A two-dimensional donor in a magnetic field, with a flux line: moment bounds

In effective atomic units H = ½(p + A)² − 1/r in the continuum plane, with A_φ = r + (1/3)/r and no spin. Enclose E, the lowest level that goes as e^(imφ) with m = 0 and vanishes at the origin.

Bounds are rounded outwards (lower ones down, upper ones up). Gaps and percentages come from the printed numbers.

The radial potential is (1/18)/r² − 1/r + 1/3 + ½r². Without the charge, the lowest radial function is g = r^(1/3) exp(−½r²), at 5/3. Write E = 5/3 − b. Then b > 0, and dropping the r² term gives b ≤ 154/75.

The true radial function ψ is positive, so μⱼ = ∫rʲgψ dr are moments of a positive measure. Testing the equation against rʲg gives (b + j)μⱼ₊₁ = μⱼ + ½j(j + 2/3)μⱼ₋₁. From μ₀ = 1,
  μ₁ = 1/b
  μ₂ = (μ₁ + (5/6)μ₀)/(b + 1) = (6 + 5b)/[6b(1 + b)]
  μ₃ = (μ₂ + (8/3)μ₁)/(b + 2) = (22 + 21b)/[6b(1 + b)(2 + b)]
  μ₄ = (μ₃ + (11/2)μ₂)/(b + 3) = (176 + 218b + 55b²)/[12b(1 + b)(2 + b)(3 + b)]
  μ₅ = (μ₄ + (28/3)μ₃)/(b + 4) = (4224 + 5414b + 1341b²)/[36b(1 + b)(2 + b)(3 + b)(4 + b)]
  μ₆ = (μ₅ + (85/6)μ₄)/(b + 5) = (68288 + 99908b + 39912b² + 4675b³)/[72b(1 + b)(2 + b)(3 + b)(4 + b)(5 + b)]

So every Hankel determinant of the moments is positive. Each is cleared of positive factors here, and solved within the interval left so far.
  μ₀μ₂ − μ₁²: −6 + 5b² > 0, so b ≥ 1.0954.
  μ₁μ₃ − μ₂²: 60 + 102b + 16b² − 25b³ > 0, which gains nothing at this precision.
  3×3, from μ₀ to μ₄: 288 − 792b − 3612b² − 2856b³ + 842b⁴ + 1517b⁵ + 350b⁶ > 0, so b ≥ 1.4659.
  3×3, from μ₁ to μ₅: 167904 + 713952b + 1086360b² + 591432b³ − 141652b⁴ − 287974b⁵ − 108205b⁶ − 13050b⁷ > 0, so b ≤ 1.6330.
  4×4, from μ₀ to μ₆: 181640448 + 920236032b + 1718722368b² + 1044104256b³ − 1013537376b⁴ − 2103491520b⁵ − 1239990584b⁶ + 10733944b⁷ + 404048288b⁸ + 235497892b⁹ + 64642523b¹⁰ + 8947600b¹¹ + 500500b¹² > 0, so b ≥ 1.5501.

To illustrate, take b a little off the final result. At b = 1.55, μ₁ to μ₆ are 0.645161, 0.579802, 0.647953, 0.843267, 1.24159 and 2.01341, and the matrix from μ₀ has pivots 1.00, 0.164, 0.0485 and −2.5e-4. At b = 1.58, μ₁ to μ₇ are 0.632911, 0.568312, 0.630189, 0.820066, 1.20104, 1.94812 and 3.42599, and the matrix from μ₁ has pivots 0.633, 0.120, 0.0346 and −0.057. So both are excluded.

Exact root isolation continues this, with abs(b) taken at the last upper bound:
last moment | degree in b | b ≥ | b ≤ | gap/abs(b) | seconds
μ₂ | 2 | 1.09 | 2.06 | 0.62 | <0.001
μ₃ | 3 | 1.09 | 2.06 | 0.62 | 0.001
μ₄ | 6 | 1.46 | 2.06 | 0.38 | 0.003
μ₅ | 7 | 1.46 | 1.64 | 0.12 | 0.004
μ₆ | 12 | 1.550 | 1.633 | 0.053 | 0.007
μ₇ | 14 | 1.550 | 1.569 | 0.012 | 0.005
μ₈ | 20 | 1.5613 | 1.5690 | 0.0049 | 0.01
μ₉ | 22 | 1.5613 | 1.5633 | 0.0013 | 0.01
μ₁₀ | 30 | 1.56257 | 1.56326 | 4.4e-4 | 0.03
μ₁₁ | 33 | 1.56257 | 1.56275 | 1.2e-4 | 0.04
μ₁₂ | 42 | 1.562688 | 1.562747 | 3.8e-5 | 0.1
μ₁₃ | 45 | 1.562688 | 1.562704 | 1.0e-5 | 0.1
μ₁₄ | 56 | 1.5626988 | 1.5627038 | 3.2e-6 | 0.2
So 0.1039628 ≤ E ≤ 0.1039679. First-order theory gives b ≈ Γ(5/6)/Γ(4/3) ≈ 1.264, which understates the binding by 19%.